Raising a lower bound with batches of operators: one C–C σ bond and two C–N π bonds of glycolonitrile with its C2–C3 bond stretched to 2.40 Å

Glycolonitrile (C₂H₃NO, SMILES OCC#N, with its heavy atoms numbered from the left), with its C2–C3 bond stretched from 1.45 to 2.40 Å. Bond lengths in Å: C3–N 1.14. We keep 6 electrons in 6 atom-centred combinations of RHF/6-31G orbitals, and freeze the other 24. They are 1 = p(C2→C3), 2 = sp(C3→C2), 3 = p(C3), 4 = p(N), 5 = p′(C3), 6 = p′(N).

Let a_p and b_p remove an up and a down electron from orbital p, and E_pq = a_p†a_q + b_p†b_q. Then H = Σ h_pq E_pq + ½ Σ (pq|rs) (E_pq E_rs − δ_qr E_ps) is defined by these rounded integrals, with h_pq = h_qp and (pq|rs) = (qp|rs) = (rs|pq). Any others are set to zero. That can drop small repulsion integrals, apart from their mean field, which we add to h. With that and the rounding, this H is only a model of the active space. Energies are in millihartree.
h11 = −1424, h22 = −2554, h33 = −2466, h44 = −2362, h55 = −2465, h66 = −2362, h12 = −154, h13 = 1, h14 = 1, h15 = 1, h16 = −2, h24 = 1, h25 = −1, h26 = 1, h34 = −160, h56 = −161
(11|11) = 609, (11|22) = 306, (11|33) = 241, (11|44) = 162, (11|55) = 241, (11|66) = 162, (22|22) = 651, (22|33) = 558, (22|44) = 300, (22|55) = 558, (22|66) = 300, (33|33) = 629, (33|44) = 372, (33|55) = 563, (33|66) = 362, (44|44) = 751, (44|55) = 363, (44|66) = 673, (55|55) = 629, (55|66) = 372, (66|66) = 751
(12|12) = 9, (23|23) = 82, (24|24) = 2, (25|25) = 82, (26|26) = 2, (34|34) = 6, (35|35) = 33, (46|46) = 39, (56|56) = 6
(11|12) = −17, (11|34) = −4, (11|56) = −4, (22|12) = 8, (22|34) = −17, (22|56) = −16, (33|12) = 4, (33|23) = 2, (33|34) = −9, (33|56) = −8, (44|34) = −16, (44|56) = −14, (55|12) = 4, (55|34) = −9, (55|56) = −9, (66|34) = −14, (66|56) = −15
(13|23) = 4, (15|25) = 4, (23|24) = −9, (25|26) = −9, (34|56) = 4, (35|46) = 5

E₀ is the lowest energy of this finite-basis H for 6 electrons with total spin 0. ⟨H⟩ is linear in the moments γ_pq = ⟨E_pq⟩ and Γ(pq|rs) = ⟨E_pq E_rs⟩ − δ_qr γ_ps, the spin-free one- and two-electron reduced density matrices (RDMs). As H is real, we can take the state to be real, with γ_pq = γ_qp and Γ(pq|rs) = Γ(rs|pq) = Γ(qp|sr). Minimizing ⟨H⟩ over all values of the moments that meet a chosen set of necessary conditions is a semidefinite program, and gives a lower bound (the variational 2-RDM method, or bootstrap).

Our operators are the excitations E_pq, the triplet excitations M_pq = √6 b_p†a_q, the singlet pairs S_pq = b_q a_p + b_p a_q, the triplet pairs T_pq = √6 a_q a_p, the hole pairs S† and T†, and c_p = √2 a_p and c†. The square roots only clear fractions. Averaging a state over all directions of its spin leaves γ and Γ unchanged, so we always do so, for trial states too. Then γ and Γ determine the averages of our operators' products.

The N-representability conditions that we impose are:
- Sum rules, two for the number of electrons and one for the total spin: Σ γ_pp = 6, Σ_r Γ(pq|rr) = 5γ_pq and Σ_r Γ(pr|rq) = −γ_pq.
- Box bounds: 0 ≤ γ_pp ≤ 2, 0 ≤ Γ(pp|qq) ≤ 4, and any other γ is within ±1 and Γ within ±2.
- ⟨A†A⟩ ≥ 0 for each single operator A above.
- The square O†O has ⟨O†O⟩ ≥ 0 for every real combination O of the operators in a chosen basis, so that their moment matrix ⟨A†B⟩ is positive semidefinite. It has a block for each type of operator, and the constant 1 counts as type E. Complete blocks give the P (S, T), Q (S†, T†) and G (E, M) conditions.

This H is small enough to diagonalize, so we do that first. To make a trial state, we take the main kets of the exact lowest state, and optimize and round their amplitudes. This trial state, which we don't normalize, gives an upper bound. In its kets, pq creates the singlet pair a_p†b_q† + a_q†b_p†, and pp creates a_p†b_p†.
ψ = 20|22 34 56⟩ + 17|22 34 66⟩ + 17|22 44 56⟩ + 15|12 34 56⟩ + 15|22 33 66⟩ + 15|22 44 55⟩ + 13|12 34 66⟩ + 13|12 44 56⟩ + 12|12 33 66⟩ + 12|12 44 55⟩ + 11|12 33 56⟩ + 11|22 33 56⟩ + 11|22 34 55⟩ + 10|12 34 55⟩ + 10|22 44 66⟩ + 6|11 34 56⟩ + 6|12 44 66⟩ + 5|11 33 66⟩ + 5|11 44 55⟩ + 4|11 33 56⟩ + 4|11 34 55⟩ + 4|11 34 66⟩ + 4|11 44 56⟩ + 4|12 33 55⟩ + 4|22 33 55⟩ + 2|11 33 55⟩ + 2|11 44 66⟩ + 2|13 26 45⟩ + 2|15 24 36⟩ + 2|22 35 46⟩ + |14 23 66⟩ + |16 25 33⟩ + |16 25 44⟩
Its energy is U ≈ −9045.418, and its correlation energy, counted from the determinant of its most occupied natural orbitals, is 108. The orbitals hold 0.63, 1.37, 0.93, 1.07, 0.92 and 1.08 electrons. By the gap we mean U minus the lower bound, and by a gain or loss a rise or fall of the lower bound. We also solve with complete blocks beforehand, and use that bound and E₀ to judge our progress and decide when to stop.

We start from 21 operators, and add 25 by a quick search that, after each solve, takes the candidate with the highest estimated gain per operator. That gives this basis:
Block E: 1, E12, E21, E22, E33, E34, E43, E44, E55, E56, E65, E66
Block M: M12, M22, M33, M43, M55, M56, M65, M66
Block S: S23, S33, S44, S55, S56, S66
Block S†: S11†, S12†, S22†, S33†, S34†, S44†, S55†, S56†, S66†
Block T: T34, T56
Block T†: T23†, T24†, T56†
Block c: all but c3 and c4
Block c†: c5†, c6†
The bound is then −9156.8.

For a large molecule, one solve for each operator is too slow, so here we add batches of up to 7. A candidate is an operator or small group that would give its block a negative eigenvalue at the minimizer, and its square is that of the lowest eigenvector. In each round we shortlist up to 80 candidates, by cheap estimates that use ψ. Choices are made before rounding, and ties or very near ties are broken arbitrarily. Gains, losses and computed bounds follow from the rounded gaps, so a very small gain or loss shows as zero. Moments, matrix entries, weights and other diagnostics are each rounded from unrounded values, so they can disagree in the last digits, or show as zero when small. Numbers are computed in floating point unless they are called proved. Proved bounds are rounded outwards, and the windows between them come from the printed numbers, as do percentages. By the minimizer we mean the optimal moments, taken near their analytic centre if they aren't unique.

If a square averages to −v at the minimizer, forcing it up to zero should raise the bound by about kv²/2, where k is its stiffness. A new operator often gains more than that, since it allows other squares too. One extra solve gives the stiffness of every square: 1/k = gᵀ(∇²Φ)⁻¹g, where g is the gradient of that average with respect to the independent moments, and Φ = −μ Σ log det is the interior-point solver's barrier, summed over the blocks and scalar inequalities, at the central path's point with μ = gap/200.

Candidates can overlap, if they push the minimizer the same way. With C_ij = g_iᵀ(∇²Φ)⁻¹g_j, the overlap of two is C_ij/√(C_ii C_jj), and a batch's joint estimate is the maximum of w·v − wᵀCw/2 over weights w ≥ 0. We fill batches in several ways: by violation per operator, by estimate per operator, by whatever adds most to the joint estimate per operator, and by estimate within each of the two most promising blocks, if that gives a full batch that is new. To offset the factors √6, we divide the violations in blocks M, T and T† by 3 before comparing them. We then solve again for each batch and keep the best. The gains of single candidates and pairs are shown only for comparison, and the pairs are mostly those with the lowest and highest overlaps.

The dual solution is a certificate: it writes ⟨H⟩ as the bound plus nonnegative terms, such as weighted squares. A term's slack is its value in ψ, so the slacks add up to the gap and show where the bound, or ψ, falls short. In a tight certificate, an operator's square can therefore have a large weight only if the operator nearly annihilates ψ. A certificate's split into squares isn't unique, so squares that we quote in different places can come from different splits.

Round 1. The gap is 111.4.
Terms with most slack, taking at most one from each block: the square of S22† + 0.35 S33† + 0.31 S55† + 0.09 S12† + … with weight 59 has 27; the square of S23† with weight 67 has 18.
The off-diagonal moments that lower the minimizer's energy most, relative to ψ, are Γ(25|52) = −0.91 (−0.68 in ψ; coefficient 82 in ⟨H⟩, counting every term with this moment), Γ(23|23) = −0.22 (0.00 in ψ; coefficient 82 in ⟨H⟩) and Γ(23|32) = −0.90 (−0.68 in ψ; coefficient 82 in ⟨H⟩).
The candidates in any of the batches:
add | lowest eigenvector of the enlarged matrix | eigenvalue −v | eigenvector's square in ψ | k | kv²/2 | gain
E14 | 0.7 E14 − 0.4 E34 + 0.2 E33 + 0.2 + … | −1.6 | 0.50 | 0.45 | 0.6 | 0.8
E25 | 0.7 E25 − 0.3 E22 + 0.3 E65 − 0.2 + … | −1.9 | 0.37 | 0.39 | 0.7 | 0.8
E31 | 0.7 E31 + 0.4 E33 − 0.3 E21 + 0.2 E55 + … | −1.4 | 0.40 | 0.39 | 0.4 | 0.3
E41 | 0.7 E41 − 0.3 E21 + 0.3 E44 + 0.2 E33 + … | −2.0 | 0.34 | 0.41 | 0.8 | 1.6
E42 | 0.7 E42 + 0.4 E44 − 0.3 E12 + 0.2 + … | −1.6 | 0.47 | 0.40 | 0.5 | 0.6
E52 | 0.7 E52 − 0.4 E55 + 0.3 E12 − 0.2 E66 + … | −1.8 | 0.53 | 0.37 | 0.6 | 0.4
E61 | 0.7 E61 + 0.3 E21 − 0.3 E66 − 0.2 E55 + … | −1.6 | 0.29 | 0.42 | 0.5 | 0.7
S11, S12, S34 | 0.5 S11 − 0.4 S12 − 0.4 S34 − 0.3 S56 + … | −2.2 | 0.08 | 2.2 | 5.3 | 21.6
S22 | 0.6 S56 − 0.5 S55 − 0.4 S22 − 0.4 S66 + … | −0.30 | 0.41 | 41 | 1.8 | 4.1
S23† | 0.7 S23† − 0.5 S12† − 0.3 S34† − 0.2 S56† + … | −0.79 | 0.74 | 0.20 | 0.1 | 0.2
c1†, c2† | 0.6 c2† + 0.5 c6† + 0.5 c5† + 0.4 c1† | −1.6 | 0.08 | 3.1 | 4.0 | 1.3
Some pairs of them:
one | other | overlap | gain from both
E14 | E41 | 0.62 | 5.1
E25 | E52 | 0.51 | 1.2
E61 | S23† | 0.00 | 0.9
S11, S12, S34 | S23† | −0.28 | 25.7
The batches:
filled by | candidates | sum of estimates | joint estimate | gain
most violated | E41; E25; E52; E61; E42; E14; E31 | 4.1 | 3.1 | 10.9
highest estimates | c1†, c2†; S22; S11, S12, S34; E41 | 11.9 | 12 | 35.2
best joint estimate | c1†, c2†; S22; S11, S12, S34; S23† | 11.2 | 13 | 37.0
We keep S11, S12, S22, S34, S23†, c1† and c2†. To see why S11 and S22 go together, note that S11|11 34 56⟩ = S22|22 34 56⟩. These kets have amplitudes 6 and 20 in ψ, so they cancel in S11 − 0.3 S22. Its square averages to 0.0047 in ψ, against 0.15 for S11 alone. The new certificate has S22 in the square of S55 − 0.97 S11 + 0.67 S22 − 0.65 S34 + …, with weight 13, and its cross terms with S22 supply 34 of the coefficient 82 of Γ(25|25) in ⟨H⟩.

Round 2. The gap is 74.4.
Slack in each block or other part of the certificate, leaving out any that rounds to zero: box bounds 2, single operators 16, E 9, M 14, S 5, S† 25, T 1, T† 2.
Terms with most slack: the square of S23† + 0.1 S11† + 0.07 S22† + 0.05 S12† + … with weight 58 has 17; the square of S46† with weight 39 has 12.
The candidates in any of the batches:
add | eigenvector | −v | in ψ | k | kv²/2 | gain
E13 | 0.6 E43 − 0.5 E13 − 0.3 E44 + 0.2 E56 + … | −0.51 | 0.31 | 0.37 | <0.1 | 0.0
E14 | 0.7 E14 − 0.3 E34 + 0.3 E33 + 0.3 + … | −1.4 | 0.50 | 0.34 | 0.3 | 0.8
E41 | 0.7 E41 + 0.4 E44 + 0.2 E33 − 0.2 E21 + … | −1.9 | 0.35 | 0.31 | 0.6 | 1.9
M34 | 0.6 M34 + 0.3 M12 − 0.3 M33 + 0.3 M55 + … | −1.2 | 0.15 | 0.26 | 0.2 | 11.6
M44 | 0.6 M44 + 0.5 M65 + 0.4 M33 − 0.3 M66 + … | −0.26 | 0.071 | 0.46 | <0.1 | 4.4
S13 | 0.6 S13 − 0.6 S23 + 0.4 S11 − 0.2 S12 + … | −0.47 | 0.045 | 0.18 | <0.1 | 3.5
S14 | 0.7 S14 + 0.5 S11 + 0.4 S44 − 0.3 S23 + … | −1.7 | 0.10 | 0.11 | 0.2 | 0.0
S14† | 0.7 S14† − 0.4 S23† − 0.4 S44† − 0.3 S11† + … | −1.2 | 0.18 | 0.13 | 0.1 | 0.0
T12† | 0.7 T12† + 0.6 T24† + 0.3 T23† | −1.6 | 0.08 | 0.14 | 0.2 | 0.0
T13† | 0.7 T24† − 0.7 T13† − 0.2 T23† | −0.33 | 0.12 | 35 | 1.9 | 1.5
T14† | 0.9 T24† + 0.5 T23† + 0.2 T14† | −0.055 | 0.041 | 5.7 | <0.1 | 0.0
T15†, T25†, T35†, T45† | 0.6 T45† − 0.5 T15† + 0.4 T35† − 0.4 T25† + … | −1.6 | 0.30 | 0.13 | 0.2 | 1.7
c4 | 0.8 c1 + 0.5 c4 − 0.3 c2 − 0.2 c6 + … | −0.36 | 0.36 | 8.6 | 0.6 | 0.9
c3†, c4† | 0.6 c4† − 0.5 c1† + 0.4 c3† − 0.4 c2† + … | −0.81 | 0.18 | 8.9 | 2.9 | 2.7
Some pairs of them:
one | other | overlap | gain from both
E14 | E41 | 0.76 | 2.6
M34 | T14† | 0.98 | 11.6
S14 | S14† | −0.46 | 2.2
T12† | T14† | 0.00 | 0.0
The batches:
filled by | candidates | sum of estimates | joint estimate | gain
most violated | E41; S14; E14; S14†; T12†; E13; S13 | 1.4 | 1.0 | 6.9
highest estimates | T13†; c3†, c4†; c4; E41; E14; T12† | 6.5 | 5.0 | 4.2
best joint estimate | T13†; c3†, c4†; M34; E41; M44; T12† | 5.8 | 5.2 | 21.1
block T† only | T13†; T12†; T15†, T25†, T35†, T45†; T14† | 2.3 | 2.4 | 3.1
We keep E41, M34, M44, T12†, T13†, c3† and c4†.

Round 3. The gap is 53.3.
Slack by part: single operators 6, E 10, M 22, S 5, S† 8, T† 1, c 1.
Terms with most slack: the square of M34 + 0.94 M56 − 0.64 M43 − 0.62 M55 + … with weight 14 has 13; the square of E66 + 0.93 E44 − 0.64 E55 − 0.55 E33 + … with weight 115 has 6; the square of S22† + 0.51 S12† + 0.16 S55† + 0.15 S33† + … with weight 101 has 5.
Off the diagonal, the energy is lowered most by Γ(23|32) = −0.94 (−0.68 in ψ; coefficient 82 in ⟨H⟩), Γ(25|52) = −0.94 (−0.68 in ψ; coefficient 82 in ⟨H⟩) and Γ(46|64) = −0.77 (−0.59 in ψ; coefficient 39 in ⟨H⟩).
The candidates in any of the batches:
add | eigenvector | −v | in ψ | k | kv²/2 | gain
E14 | 0.5 E34 + 0.4 E44 + 0.4 E65 − 0.2 E14 + … | −0.018 | 0.13 | 46 | <0.1 | 0.0
E16 | 0.6 E16 + 0.4 E56 + 0.3 E43 − 0.3 E33 + … | −0.23 | 0.32 | 0.25 | <0.1 | 0.0
E16, E25 | 0.7 E25 + 0.6 E16 + 0.2 E56 − 0.2 E55 + … | −0.44 | 0.081 | 0.35 | <0.1 | 6.8
E31 | 0.8 E41 + 0.4 E31 + 0.2 E22 + 0.2 E33 + … | −0.18 | 0.057 | 2.9 | <0.1 | 3.9
E32 | 0.8 E41 + 0.5 E32 − 0.07 E12 + 0.07 E65 + … | −0.21 | 0.025 | 12 | 0.3 | 3.8
E42 | 0.8 E41 − 0.3 E44 − 0.2 E42 + 0.2 E43 + … | −0.048 | 0.10 | 3.1 | <0.1 | 0.5
E61 | 0.7 E61 − 0.3 E66 + 0.3 E43 + 0.2 E34 + … | −0.39 | 0.20 | 0.21 | <0.1 | 0.2
M15 | 0.8 M65 + 0.5 M55 + 0.3 M15 + 0.1 M12 + … | −0.11 | 0.21 | 0.10 | <0.1 | 0.0
M21 | 0.7 M21 − 0.4 M56 − 0.3 M34 − 0.3 M22 + … | −0.72 | 0.14 | 13 | 3.4 | 12.2
M23 | 0.7 M43 + 0.5 M33 − 0.3 M55 − 0.1 M23 + … | −0.018 | 0.12 | 2.2 | <0.1 | 0.0
M32 | 0.6 M34 − 0.5 M12 − 0.4 M33 + 0.1 M32 + … | −0.027 | 0.21 | 6.5 | <0.1 | 0.0
M53, M54, M63, M64 | 0.6 M63 − 0.5 M54 − 0.4 M64 + 0.4 M53 + … | −0.54 | 0.047 | 0.087 | <0.1 | 2.7
S13 | 0.7 S23 − 0.6 S13 − 0.2 S11 + 0.2 S12 + … | −0.22 | 0.078 | 0.42 | <0.1 | 3.1
S16 | 0.7 S16 − 0.6 S11 − 0.3 S66 + 0.2 S55 + … | −0.32 | 0.16 | 0.060 | <0.1 | 0.0
S13† | 0.9 S23† + 0.3 S44† + 0.2 S13† − 0.2 S12† + … | −0.055 | 0.089 | 2.9 | <0.1 | 0.6
S16† | 0.7 S66† + 0.6 S16† + 0.3 S11† + 0.3 S56† + … | −0.18 | 0.23 | 0.069 | <0.1 | 0.0
T14† | 0.6 T13† + 0.5 T23† − 0.5 T12† + 0.3 T14† + … | −0.15 | 0.030 | 1.5 | <0.1 | 0.7
Some pairs of them:
one | other | overlap | gain from both
E16 | E61 | 0.74 | 0.3
E16 | S16† | 0.46 | 0.0
E16, E25 | M21 | 0.04 | 13.5
S16 | S16† | −0.57 | 0.2
The batches:
filled by | candidates | sum of estimates | joint estimate | gain
most violated | E61; S16; M21; E16; S13; E32; S16† | 3.7 | 3.6 | 12.8
highest estimates | M21; E32; E31; E16, E25; T14†; E61 | 3.7 | 3.6 | 16.8
best joint estimate | M21; E32; M23; E31; S13†; S13; T14† | 3.7 | 3.8 | 14.3
block M only | M21; M53, M54, M63, M64; M32; M15 | 3.4 | 3.4 | 13.4
block E only | E32; E31; E16, E25; E61; E14; E42 | 0.3 | 0.3 | 14.1
We keep E16, E25, E31, E32, E61, M21 and T14†.

Round 4. The gap is 36.5.
Terms with most slack: the square of S22† + 0.64 S12† + 0.34 S33† + 0.33 S55† + … with weight 40 has 6; the square of M55 − 0.87 M21 + 0.82 M66 + 0.79 M43 + … with weight 13 has 6; the square of E44 + 0.97 E66 − 0.44 E55 − 0.82 + … with weight 166 has 3.3.
Off the diagonal, the energy is lowered most by Γ(25|52) = −0.83 (−0.68 in ψ; coefficient 82 in ⟨H⟩), Γ(23|32) = −0.81 (−0.68 in ψ; coefficient 82 in ⟨H⟩) and Γ(46|64) = −0.79 (−0.59 in ψ; coefficient 39 in ⟨H⟩).
The candidates in any of the batches:
add | eigenvector | −v | in ψ | k | kv²/2 | gain
E11, E42 | 0.6 E11 + 0.5 E42 + 0.5 E32 − 0.3 E12 + … | −0.25 | 0.052 | 2.1 | 0.1 | 1.3
E26 | 0.6 E26 + 0.3 E16 − 0.3 E25 + 0.3 E22 + … | −0.19 | 0.074 | 0.23 | <0.1 | 0.8
M13 | 0.4 M43 + 0.4 M66 + 0.4 M12 − 0.3 M13 + … | −0.11 | 0.18 | 0.40 | <0.1 | 0.0
M14 | 0.5 M33 − 0.4 M66 + 0.4 M21 − 0.2 M14 + … | −0.12 | 0.16 | 3.0 | <0.1 | 0.0
M23 | 0.5 M34 − 0.4 M33 + 0.4 M55 + 0.3 M23 + … | −0.13 | 0.15 | 1.3 | <0.1 | 0.0
M24 | 0.6 M22 + 0.5 M34 + 0.4 M12 + 0.3 M24 + … | −0.11 | 0.15 | 0.082 | <0.1 | 0.0
M31 | 0.5 M31 + 0.4 M33 + 0.4 M44 − 0.3 M34 + … | −0.36 | 0.26 | 0.20 | <0.1 | 0.0
M32 | 0.5 M22 − 0.4 M34 − 0.4 M55 − 0.2 M32 + … | −0.054 | 0.16 | 1.3 | <0.1 | 0.0
M41 | 0.7 M21 − 0.5 M41 + 0.3 M33 − 0.2 M43 + … | −0.53 | 0.30 | 0.70 | 0.1 | 0.2
S13 | 0.5 S13 + 0.4 S11 − 0.4 S23 + 0.4 S34 + … | −0.16 | 0.035 | 0.81 | <0.1 | 0.0
S14 | 0.7 S14 + 0.5 S12 + 0.3 S33 − 0.2 S22 + … | −0.27 | 0.12 | 0.19 | <0.1 | 0.1
S24 | 0.6 S23 − 0.4 S24 + 0.4 S12 + 0.3 S33 + … | −0.17 | 0.071 | 0.62 | <0.1 | 0.0
S14† | 0.6 S12† + 0.5 S14† − 0.4 S23† + 0.3 S11† + … | −0.18 | 0.10 | 0.23 | <0.1 | 0.5
S24† | 0.5 S22† − 0.5 S24† − 0.4 S23† + 0.4 S44† + … | −0.22 | 0.043 | 0.12 | <0.1 | 0.2
T12 | T56 − 0.2 T12 | −0.0046 | 0.015 | 2700 | <0.1 | 0.1
T13 | 0.8 T34 − 0.5 T56 + 0.3 T13 | −0.11 | 0.11 | 4.9 | <0.1 | 0.0
T14 | 0.9 T34 + 0.4 T56 + 0.2 T14 | −0.073 | 0.068 | 12 | <0.1 | 0.0
T16 | T56 + 0.1 T16 | −0.014 | 0.026 | 2.6 | <0.1 | 0.0
T23 | 0.9 T56 − 0.5 T34 + 0.08 T23 | −0.012 | 0.026 | 110 | <0.1 | 0.0
T24 | T56 − 0.2 T34 − 0.04 T24 | −0.0040 | 0.019 | 360 | <0.1 | 0.0
T25 | T56 − 0.08 T25 | −0.013 | 0.027 | 4.6 | <0.1 | 0.0
Some pairs of them:
one | other | overlap | gain from both
E26 | S14† | 0.00 | 1.3
M13 | M31 | 0.94 | 0.0
M14 | M41 | 0.84 | 0.4
S14 | S14† | −0.81 | 0.7
The batches:
filled by | candidates | sum of estimates | joint estimate | gain
most violated | S14; S24†; E26; S14†; M41; S24; S13 | 0.1 | 0.1 | 3.0
highest estimates | M41; T14; E11, E42; T13; T12; M14 | 0.2 | 0.2 | 1.6
best joint estimate | M41; T23; T14; T12; M23; E11, E42 | 0.2 | 0.2 | 1.6
block M only | M41; M14; M31; M23; M13; M32; M24 | 0.1 | 0.1 | 1.3
block T only | T14; T13; T12; T23; T24; T25; T16 | 0.0 | 0.1 | 0.6
We keep E26, M41, S13, S14, S24, S14† and S24†. The operator E26 − 1.1 E25 takes an electron from the antibonding combination of p′(N) and p′(C3), φ6 − 1.1φ5 (where φ_p is orbital p), which holds only 0.08 electrons. So its square averages to only 0.065 in ψ, against 0.39 for E26 alone. The new certificate has E26 in the square of E25 + 0.28 E16 − 0.25 E26 − 0.01 + …, with weight 65, and its cross terms with E26 supply 0.32 of the coefficient 2 of γ26 in ⟨H⟩.

Round 5. The gap is 33.5.
Slack by part: E 10.0, M 10.8, S 4.0, S† 7.8, T 0.3, T† 0.3, c 0.2, c† 0.1.
The candidates in any of the batches:
add | eigenvector | −v | in ψ | k | kv²/2 | gain
E13 | 0.5 E66 − 0.5 E65 − 0.3 E55 + 0.2 E13 + … | −0.028 | 0.072 | 4.7 | <0.1 | 0.1
E15 | 0.5 E16 − 0.5 E15 − 0.4 E25 + 0.3 E32 + … | −0.13 | 0.11 | 0.36 | <0.1 | 2.3
E23 | 0.7 E23 + 0.7 E61 − 0.2 E16 − 0.2 E25 + … | −0.18 | 0.23 | 0.80 | <0.1 | 0.1
E23, E62 | 0.7 E61 + 0.6 E23 − 0.4 E62 − 0.1 E16 + … | −0.33 | 0.13 | 0.87 | <0.1 | 0.1
E42 | 0.7 E32 + 0.5 E42 − 0.3 E41 − 0.3 E61 + … | −0.10 | 0.14 | 0.58 | <0.1 | 0.3
E51 | 0.5 E61 + 0.5 E51 + 0.4 E55 − 0.3 E21 + … | −0.12 | 0.078 | 0.29 | <0.1 | 0.3
E52 | 0.7 E61 + 0.4 E52 − 0.3 E16 − 0.3 E22 + … | −0.039 | 0.086 | 2.1 | <0.1 | 0.1
M24 | 0.6 M55 + 0.5 M66 − 0.4 M44 + 0.09 M24 + … | −0.0075 | 0.052 | 130 | <0.1 | 0.0
M26 | 0.5 M55 + 0.4 M65 + 0.4 M66 − 0.4 M26 + … | −0.16 | 0.21 | 0.67 | <0.1 | 0.0
S35 | 0.7 S35 − 0.5 S22 + 0.3 S12 + 0.3 S13 + … | −0.16 | 0.17 | 0.072 | <0.1 | 0.0
S36 | 0.6 S11 − 0.5 S22 + 0.5 S36 + 0.4 S12 + … | −0.33 | 0.16 | 0.33 | <0.1 | 0.0
S46 | 0.7 S11 − 0.6 S46 − 0.3 S12 − 0.1 S23 + … | −0.29 | 0.17 | 0.35 | <0.1 | 0.0
S13† | 0.6 S23† + 0.4 S24† + 0.4 S14† + 0.3 S13† + … | −0.028 | 0.011 | 130 | 0.1 | 0.6
S15† | 0.6 S12† + 0.4 S11† + 0.3 S22† − 0.1 S15† + … | −0.013 | 0.065 | 1.3 | <0.1 | 0.0
S25† | 0.6 S25† + 0.6 S66† − 0.4 S12† + 0.3 S56† + … | −0.10 | 0.11 | 0.11 | <0.1 | 0.0
S26† | 0.5 S55† + 0.5 S56† − 0.4 S22† + 0.3 S26† + … | −0.036 | 0.060 | 0.89 | <0.1 | 0.0
S35† | 0.7 S22† − 0.6 S35† + 0.3 S12† + 0.1 S23† + … | −0.27 | 0.19 | 0.40 | <0.1 | 0.0
S36† | 0.7 S22† − 0.5 S36† − 0.4 S11† − 0.3 S12† + … | −0.37 | 0.16 | 0.31 | <0.1 | 0.0
S46† | 0.7 S46† − 0.4 S11† + 0.3 S22† − 0.3 S14† + … | −0.15 | 0.17 | 0.071 | <0.1 | 0.0
T26 | T56 − 0.07 T26 + … | −0.010 | 0.025 | 190 | <0.1 | 0.0
Some pairs of them:
one | other | overlap | gain from both
E23, E62 | S36 | 0.92 | 0.1
E42 | S46† | −0.31 | 0.3
E51 | S36 | 0.01 | 0.3
S36 | S36† | 0.96 | 0.0
The batches:
filled by | candidates | sum of estimates | joint estimate | gain
most violated | S36†; S36; S46; S35†; E23; S35; S46† | 0.0 | <0.1 | 5.1
highest estimates | S13†; E23, E62; S36†; S36; S46; S35† | 0.1 | 0.1 | 1.9
best joint estimate | S13†; E23, E62; T26; M26; M24; E51 | 0.1 | 0.1 | 0.9
block S† only | S13†; S36†; S35†; S46†; S26†; S25†; S15† | 0.1 | 0.1 | 5.0
block E only | E23, E62; E15; E42; E51; E13; E52 | 0.0 | 0.1 | 4.0
We keep E23, S35, S36, S46, S35†, S36† and S46†.

Round 6. The gap is 28.41.
The candidates in any of the batches:
add | eigenvector | −v | in ψ | k | kv²/2 | gain
E15 | 0.5 E16 − 0.5 E15 − 0.3 E25 + 0.3 E21 + … | −0.10 | 0.055 | 0.41 | <0.01 | 2.02
E51 | 0.5 E61 + 0.5 E51 − 0.4 E21 + 0.4 E55 + … | −0.10 | 0.045 | 0.29 | <0.01 | 0.08
M14 | 0.7 M65 + 0.4 M55 − 0.4 M56 + 0.1 M14 + … | −0.021 | 0.047 | 11 | <0.01 | 0.01
M26 | 0.6 M22 + 0.5 M12 − 0.4 M65 + 0.3 M26 + … | −0.11 | 0.16 | 3.3 | 0.02 | 0.00
M52, M62 | 0.5 M62 + 0.4 M21 + 0.4 M52 − 0.4 M65 + … | −0.29 | 0.10 | 0.52 | 0.02 | 0.02
S15, S16 | 0.5 S16 − 0.5 S15 − 0.4 S11 + 0.3 S12 + … | −0.23 | 0.026 | 0.086 | <0.01 | 0.02
S13† | 0.6 S35† − 0.4 S13† − 0.4 S14† − 0.4 S23† + … | −0.056 | 0.039 | 55 | 0.09 | 0.35
S16†, S26† | 0.6 S22† − 0.5 S26† − 0.5 S16† − 0.2 S55† + … | −0.20 | 0.027 | 0.26 | 0.01 | 0.00
S25† | 0.5 S25† − 0.5 S12† + 0.4 S66† + 0.4 S56† + … | −0.10 | 0.091 | 0.10 | <0.01 | 0.00
T12 | 0.8 T34 − 0.6 T12 + 0.2 T56 | −0.047 | 0.014 | 47 | 0.05 | 0.12
T26 | T56 + 0.1 T34 − 0.09 T26 | −0.014 | 0.031 | 48 | <0.01 | 0.00
T15† | 0.9 T12† − 0.3 T13† − 0.2 T14† + 0.04 T15† + … | −0.0037 | 0.027 | 14 | <0.01 | 0.00
T16† | 0.9 T56† − 0.3 T13† − 0.1 T14† − 0.05 T16† + … | −0.0031 | 0.028 | 11 | <0.01 | 0.00
T25† | 0.7 T12† + 0.5 T56† − 0.4 T13† + 0.08 T25† + … | −0.0063 | 0.038 | 3.5 | <0.01 | 0.00
T26† | 0.9 T56† + 0.4 T12† − 0.2 T26† + 0.1 T24† + … | −0.044 | 0.070 | 3.7 | <0.01 | 0.00
T34† | 0.7 T12† − 0.7 T34† − 0.2 T13† + 0.1 T24† + … | −0.056 | 0.017 | 43 | 0.07 | 0.12
T35† | 0.8 T56† − 0.4 T13† − 0.3 T23† − 0.1 T35† + … | −0.025 | 0.057 | 1.1 | <0.01 | 0.00
T45† | 0.6 T56† + 0.5 T12† − 0.5 T13† − 0.04 T45† + … | −0.0027 | 0.041 | 6.3 | <0.01 | 0.00
Some pairs of them:
one | other | overlap | gain from both
E15 | S25† | 0.63 | 2.02
M26 | S13† | 0.03 | 0.35
S15, S16 | S16†, S26† | −0.44 | 0.04
T12 | T34† | 0.97 | 0.13
The batches:
filled by | candidates | sum of estimates | joint estimate | gain
most violated | S15, S16; S25†; S16†, S26†; E51; E15 | 0.01 | 0.02 | 2.51
highest estimates | S13†; T34†; T12; M26; M52, M62; T26 | 0.25 | 0.17 | 0.50
best joint estimate | S13†; T34†; M26; M52, M62; E51; M14 | 0.20 | 0.18 | 0.58
block T† only | T34†; T26†; T35†; T15†; T25†; T16†; T45† | 0.07 | 0.07 | 0.96
We keep E15, E51, S15, S16, S16†, S25† and S26†. The operator E15 + 1.5 E25 puts an electron into the bonding combination of p(C2→C3) and sp(C3→C2), φ1 + 1.5φ2, which already holds 1.94 electrons. So its square averages to only 0.10 in ψ, against 0.69 for E15 alone. The new certificate has E15 in the square of E16 + 0.85 E26 − 0.59 E15 − 0.4 E25 + …, with weight 30.

Round 7. The gap is 25.90.
Terms with most slack: the square of S22† + 0.8 S12† + 0.39 S55† + 0.37 S11† + … with weight 38 has 3.8; the square of E66 + 0.91 E44 − 0.51 E55 − 0.53 + … with weight 140 has 2.9.
Off the diagonal, the energy is lowered most by Γ(23|32) = −0.75 (−0.68 in ψ; coefficient 82 in ⟨H⟩), Γ(23|23) = −0.06 (0.00 in ψ; coefficient 82 in ⟨H⟩), Γ(25|25) = −0.04 (0.00 in ψ; coefficient 82 in ⟨H⟩) and Γ(25|52) = −0.72 (−0.68 in ψ; coefficient 82 in ⟨H⟩).
The candidates in any of the batches:
add | eigenvector | −v | in ψ | k | kv²/2 | gain
E13 | 0.7 E23 + 0.4 E13 − 0.4 E65 − 0.2 E26 + … | −0.066 | 0.066 | 4.4 | 0.01 | 0.01
E14 | 0.8 E23 + 0.4 E14 − 0.3 E26 − 0.2 E65 + … | −0.043 | 0.034 | 1.4 | <0.01 | 0.19
E35, E36 | 0.5 E35 − 0.4 E36 + 0.3 E16 + 0.3 E26 + … | −0.15 | 0.032 | 1.2 | 0.01 | 0.02
E36 | 0.6 E25 + 0.5 E22 − 0.3 E21 + 0.2 E36 + … | −0.018 | 0.030 | 6.6 | <0.01 | 0.00
E42 | 0.7 E32 + 0.4 E42 − 0.3 E31 − 0.2 E51 + … | −0.043 | 0.025 | 1.8 | <0.01 | 0.58
E53 | 0.5 E61 + 0.4 E44 − 0.3 E31 + 0.3 E53 + … | −0.038 | 0.067 | 1.9 | <0.01 | 0.00
E62 | 0.6 E61 − 0.5 E31 + 0.4 E32 − 0.3 E62 + … | −0.040 | 0.027 | 1.4 | <0.01 | 0.09
M13, M23 | 0.5 M23 − 0.5 M65 + 0.4 M13 − 0.3 M56 + … | −0.11 | 0.092 | 5.9 | 0.04 | 0.02
S25 | 0.5 S25 − 0.4 S34 + 0.3 S44 − 0.3 S15 + … | −0.15 | 0.043 | 6.1 | 0.07 | 0.02
S26 | 0.5 S33 − 0.4 S34 − 0.4 S16 + 0.4 S26 + … | −0.066 | 0.048 | 2.0 | <0.01 | 0.02
S45 | 0.6 S45 + 0.4 S34 + 0.3 S14 − 0.3 S46 + … | −0.10 | 0.029 | 0.18 | <0.01 | 0.74
S13† | 0.6 S25† − 0.4 S13† − 0.4 S14† − 0.3 S23† + … | −0.077 | 0.047 | 0.23 | <0.01 | 0.19
S15† | 0.5 S15† − 0.5 S34† + 0.4 S16† + 0.4 S25† + … | −0.13 | 0.026 | 2.2 | 0.02 | 0.33
S45† | 0.5 S45† − 0.5 S25† + 0.3 S16† + 0.3 S34† + … | −0.075 | 0.046 | 0.19 | <0.01 | 0.20
T12 | 0.7 T34 − 0.6 T12 + 0.2 T56 | −0.045 | 0.014 | 38 | 0.04 | 0.07
T34† | 0.7 T34† − 0.7 T12† + 0.1 T13† + 0.1 T56† + … | −0.048 | 0.016 | 37 | 0.04 | 0.08
Some pairs of them:
one | other | overlap | gain from both
E13 | E62 | −0.79 | 0.11
E36 | S26 | −0.82 | 0.03
E53 | S45† | 0.37 | 0.20
T12 | T34† | 0.98 | 0.08
The batches:
filled by | candidates | sum of estimates | joint estimate | gain
most violated | S25; S15†; S45; S13†; S45†; E35, E36 | 0.10 | 0.11 | 1.29
highest estimates | S25; T34†; T12; S15†; M13, M23; E13 | 0.22 | 0.15 | 0.78
best joint estimate | S25; T34†; M13, M23; S15†; S26; E36 | 0.17 | 0.18 | 0.70
block E only | E13; E35, E36; E42; E53; E14; E62 | 0.02 | 0.05 | 1.62
We keep E13, E14, E35, E36, E42, E53 and E62. The new certificate has E14 in the square of E23 + 0.49 E14 − 0.23 E31 + 0.21 E32 + …, with weight 51.

Round 8. The gap is 24.28.
The candidates in any of the batches:
add | eigenvector | −v | in ψ | k | kv²/2 | gain
E24 | 0.5 E24 + 0.5 E14 − 0.4 E23 − 0.3 E13 + … | −0.033 | 0.019 | 1.9 | <0.01 | 0.63
E45 | 0.7 E35 + 0.4 E45 − 0.2 E36 + 0.2 E22 + … | −0.030 | 0.015 | 4.8 | <0.01 | 0.16
E46 | 0.7 E35 + 0.7 E46 + 0.1 E13 + 0.1 E55 + … | −0.080 | 0.0048 | 5.9 | 0.02 | 0.81
E52 | 0.6 E52 − 0.4 E51 + 0.4 E62 − 0.3 E16 + … | −0.030 | 0.015 | 10 | <0.01 | 0.57
E64 | 0.7 E64 + 0.6 E53 − 0.3 E22 + 0.2 E21 + … | −0.093 | 0.0049 | 4.0 | 0.02 | 0.94
M51, M52, M61, M62 | 0.4 M44 − 0.4 M51 + 0.4 M52 + 0.4 M62 + … | −0.072 | 0.033 | 23 | 0.06 | 0.07
S45 | 0.5 S45 − 0.4 S35 − 0.4 S46 + 0.4 S14 + … | −0.050 | 0.014 | 1.0 | <0.01 | 0.76
S15† | 0.5 S16† + 0.4 S15† + 0.4 S34† + 0.3 S44† + … | −0.054 | 0.021 | 8.0 | 0.01 | 0.25
T12 | 0.7 T34 − 0.6 T12 + 0.2 T56 | −0.045 | 0.014 | 510 | 0.52 | 0.65
T15 | 0.9 T34 + 0.4 T56 + 0.07 T15 | −0.0040 | 0.019 | 170 | <0.01 | 0.00
T16 | 0.8 T34 + 0.6 T56 + 0.05 T16 | −0.0028 | 0.017 | 410 | <0.01 | 0.00
T25 | 0.8 T34 + 0.6 T56 − 0.023 T25 | −0.0010 | 0.015 | 1000 | <0.01 | 0.00
T26 | 0.8 T34 + 0.6 T56 − 0.012 T26 | −0.00029 | 0.015 | 87 | <0.01 | 0.00
T36, T45 | 0.7 T45 − 0.7 T36 − 0.2 T56 + … | −0.094 | 0.025 | 20 | 0.09 | 0.36
T15† | 0.8 T56† − 0.6 T12† − 0.013 T15† + … | −0.00034 | 0.014 | 2700 | <0.01 | 0.00
T16† | 0.8 T56† − 0.6 T12† + 0.015 T16† + … | −0.00042 | 0.015 | 2700 | <0.01 | 0.01
T25† | 0.8 T56† − 0.6 T12† + 0.019 T25† + … | −0.00039 | 0.014 | 2700 | <0.01 | 0.01
T26† | 0.8 T56† − 0.6 T12† − 0.008 T26† + … | −0.000048 | 0.014 | 2900 | <0.01 | 0.00
T34† | 0.7 T12† − 0.7 T34† − 0.2 T56† − 0.06 T13† + … | −0.046 | 0.014 | 500 | 0.53 | 0.66
T36†, T45† | 0.7 T45† − 0.7 T36† − 0.2 T56† + 0.09 T13† + … | −0.093 | 0.027 | 18 | 0.08 | 0.29
Some pairs of them:
one | other | overlap | gain from both
E45 | E52 | −0.95 | 0.69
T16 | T26 | 0.11 | 0.00
T15† | T16† | 0.99 | 0.01
T15† | T25† | 0.99 | 0.01
The batches:
filled by | candidates | sum of estimates | joint estimate | gain
most violated | E64; E46; S15†; S45; E24; E52; E45 | 0.05 | 0.13 | 4.81
highest estimates | T12; T34†; T36, T45; T36†, T45†; E46 | 1.24 | 0.61 | 1.43
best joint estimate | T12; T36, T45; M51, M52, M61, M62 | 0.67 | 0.67 | 1.10
block T only | T12; T36, T45; T16; T15; T25; T26 | 0.61 | 0.60 | 1.12
block T† only | T34†; T36†, T45†; T16†; T25†; T15†; T26† | 0.61 | 0.58 | 0.84
We keep E24, E45, E46, E52, E64, S45 and S15†. The operator E52 − 1.5 E51 takes an electron from the antibonding combination of sp(C3→C2) and p(C2→C3), φ2 − 1.5φ1, which holds only 0.06 electrons. So its square averages to only 0.11 in ψ, against 0.69 for E52 alone. The new certificate has E52 in the square of E52 − 0.74 E16 − 0.63 E26 − 0.44 E51 + 0.31 E25 + …, with weight 29, and its cross terms with E52 supply 18 of the coefficient 82 of Γ(25|25) in ⟨H⟩.

With 56 operators added, the bound is −9064.89 and the gap is 19.47. We stop here to keep the program small.

To judge what completing one block would gain, we can add up kv²/2 over the negative eigenvectors that it would have at the last minimizer:
block | lowest eigenvalue | Σ kv²/2 | gain
E | −0.041 | 1.8 | 2.25
M | −0.037 | 0.34 | 0.61
S | −0.024 | 0.25 | 0.28
S† | −0.012 | 0.05 | 0.08
T | −0.026 | 0.43 | 0.41
T† | −0.044 | 1.2 | 1.45
Completing every block, which gives all of P, Q and G, would leave a gap of 15.25. Adding the T1 and T2 conditions as well, ⟨O†O + OO†⟩ ≥ 0 for every cubic O, would leave 5.21.

The sum-of-squares certificate for the conditions that we chose, rounded to rational numbers and verified in exact arithmetic, proves E₀ ≥ −9064.89. These are some of its main squares:
weight | operator | slack
311 | E44 + 0.74 E66 − 0.23 E43 − 2.03 + … | 1.4
146 | E55 + 0.69 E33 + 0.52 E22 − 2.34 + … | 0.9
119 | E66 − 0.42 E65 + 0.34 E56 − 0.77 + … | 0.8
29 | S34 − 0.69 S33 − 0.66 S44 − 0.21 S22 + … | 1.3
27 | S12† + 0.82 S11† + 0.33 S44† + 0.3 S66† + … | 1.3
15 | M22 + 0.75 M12 − 0.71 M33 + 0.58 M34 + … | 1.3
The operator E66 − 1.1 E65 takes an electron from the antibonding combination of p′(N) and p′(C3), φ6 − 1.1φ5, which holds only 0.08 electrons. So its square averages to only 0.25 in ψ, against 1.5 for E66 alone.

With the trial state, we have proved −9064.89 ≤ E₀ ≤ −9045.41, a window of 19.48, or 18% of ψ's correlation energy. Our earlier diagonalization gave E₀ ≈ −9049.66, so the lower bound is off by 15.23 and the upper by 4.25.